Charge transfer with three strictly correlated electrons on 7 sites of a body-centred cubic lattice

A finite lattice model has three electrons, at most one per site. With coordinates in units of 1/√3, the sites are A (1,2,0), B (0,1,1), C (1,0,2), D (1,2,2), E (0,1,3), F (2,1,3), G (1,2,4). The Coulomb pair energy 60/r is rounded to w = 60, 52, 37, 31, 26 at squared distances r² = 1, 4/3, 8/3, 11/3, 16/3. For 0 ≤ x ≤ 0.7 the mean occupations are ρ = A 0.5, B x, C 0.4, D 0.5, E x, F 0.9 − x, G 0.7 − x. A plan is a mixture of configurations (lists of occupied sites) with these means, and V(x) is the least mean repulsion of any plan.

The pair energies are
   B  C  D  E  F  G
A 60 37 52 31 31 26
B    60 60 52 37 31
C       52 60 60 37
D          60 60 52
E             52 60
F                60

Lower bounds. For a potential u on the sites, let c be the least of repulsion minus summed u over the 35 configurations. Averaging over a plan gives V(x) ≥ c + Σ u_i ρ_i(x), a line of slope u_B + u_E − u_F − u_G. Each u below is optimal at the stated x, and a configuration that attains c is in brackets.
1. At x = 0, u = (0, 11, 29, 55, 26, 60, 29) has c = 143 − 115 = 28 (ADF) and Σuρ = 113.4 − 52x, so V ≥ 141.4 − 52x.
2. At x = 0.7, u = (15, 46, 31, 44, 31, 13, 0) has c = 143 − 92 = 51 (ABE) and Σuρ = 53.6 + 64x, so V ≥ 104.6 + 64x.
3. Lines 1 and 2 cross at x ≈ 0.32, where u = (0, 27, 25, 41, 25, 14, 0) has c = 141 − 66 = 75 (ACD) and Σuρ = 43.1 + 38x, so V ≥ 118.1 + 38x.
4. Lines 1 and 3 cross at x ≈ 0.26, where u = (0, 14, 26, 41, 12, 40, 12) has c = 128 − 66 = 62 (ACF) and Σuρ = 75.3 − 26x, so V ≥ 137.3 − 26x.
5. Lines 2 and 3 cross at x ≈ 0.52, where u = (13, 41, 26, 41, 28, 11, 0) has c = 143 − 82 = 61 (ABE) and Σuρ = 47.3 + 58x, so V ≥ 108.3 + 58x.
6. Lines 1 and 4 cross at x ≈ 0.16, where u = (0, 11, 29, 44, 15, 49, 18) has c = 128 − 78 = 50 (ACF) and Σuρ = 90.3 − 41x, so V ≥ 140.3 − 41x.
7. Lines 3 and 5 cross at x = 0.49, where u = (0, 27, 25, 41, 27, 12, 0) has c = 141 − 66 = 75 (ACD) and Σuρ = 41.3 + 42x, so V ≥ 116.3 + 42x.
8. Lines 2 and 5 cross at x ≈ 0.62, where u = (13, 42, 27, 42, 29, 11, 0) has c = 143 − 84 = 59 (ABE) and Σuρ = 48.2 + 60x, so V ≥ 107.2 + 60x.

Upper bounds. At both ends, and wherever the highest line changes, a plan attains it:
x = 0: 0.5 AFG + 0.3 CDF + 0.1 CDG + 0.1 DFG costs 0.5·117 + 0.3·172 + 0.1·141 + 0.1·172 = 141.4.
Lines 1 and 6, x = 1.1/11 = 0.1: 0.3 AFG + 0.2 CDF + 0.2 CDG + 0.1 ADF + 0.1 AEF + 0.1 BFG costs 0.3·117 + 0.2·172 + 0.2·141 + 0.1·143 + 0.1·114 + 0.1·128 = 136.2.
Lines 6 and 4, x = 3/15 = 0.2: 0.3 CDG + 0.2 ADF + 0.2 AEF + 0.2 BFG + 0.1 ACF costs 0.3·141 + 0.2·143 + 0.2·114 + 0.2·128 + 0.1·128 = 132.1.
Lines 4 and 3, x = 19.2/64 = 0.3: 0.3 AEF + 0.3 BDF + 0.2 ACG + 0.2 CDG costs 0.3·114 + 0.3·157 + 0.2·100 + 0.2·141 = 129.5.
Lines 3 and 7, x = 1.8/4 = 0.45: 0.3 ACD + 0.3 BEF + 0.15 AEF + 0.15 BDG + 0.05 ACG + 0.05 CDG costs 0.3·141 + 0.3·141 + 0.15·114 + 0.15·143 + 0.05·100 + 0.05·141 = 135.2.
Lines 7 and 5, x = 8/16 = 0.5: 0.4 BEF + 0.3 ACD + 0.1 ACG + 0.1 ADE + 0.1 BDG costs 0.4·141 + 0.3·141 + 0.1·100 + 0.1·143 + 0.1·143 = 137.3.
Lines 5 and 8, x = 1.1/2 = 0.55: 0.35 BEF + 0.3 ACD + 0.15 ADE + 0.1 BCG + 0.05 ABE + 0.05 BDG costs 0.35·141 + 0.3·141 + 0.15·143 + 0.1·128 + 0.05·143 + 0.05·143 = 140.2.
Lines 8 and 2, x = 2.6/4 = 0.65: 0.3 ACD + 0.25 BEF + 0.2 BDE + 0.15 ABE + 0.05 ACE + 0.05 BCG costs 0.3·141 + 0.25·141 + 0.2·172 + 0.15·143 + 0.05·128 + 0.05·128 = 146.2.
x = 0.7: 0.2 ABE + 0.2 ACD + 0.2 BDE + 0.2 BEF + 0.1 ACE + 0.1 BCD costs 0.2·143 + 0.2·141 + 0.2·172 + 0.2·141 + 0.1·128 + 0.1·172 = 149.4.
Mixing neighbouring plans attains it in between, so V is exact throughout. Its greatest sag below its end-to-end chord is 15.33, and relative to that the largest gap was 34% with 2 lines, 17% with 3, 4.1% with 4 or 5, 1.0% with 6 and 0.87% with 7.

At a kink two potentials are optimal, so their difference stops a combination of counts n from fluctuating:
x | slope | in every optimal plan
0.1 | −52 → −41 | n(ABC) = 1
0.2 | −41 → −26 | 2n(B) + n(A) − n(G) − 2n(F) = −1, and also n(AG) = 1
0.3 | −26 → 38 | 13n(BE) − n(C) − 12n(G) − 26n(F) = −13, and also n(CF) = 1
0.45 | 38 → 42 | n(E) − n(F) = 0
0.5 | 42 → 58 | 14n(B) + 13n(A) + n(CE) − n(F) = 14, and also n(AB) = 1
0.55 | 58 → 60 | n(AFG) = 1
0.65 | 60 → 64 | n(BC) − n(G) = 1
For any bias b between −26 and 38, V(x) − bx is least at x = 0.3.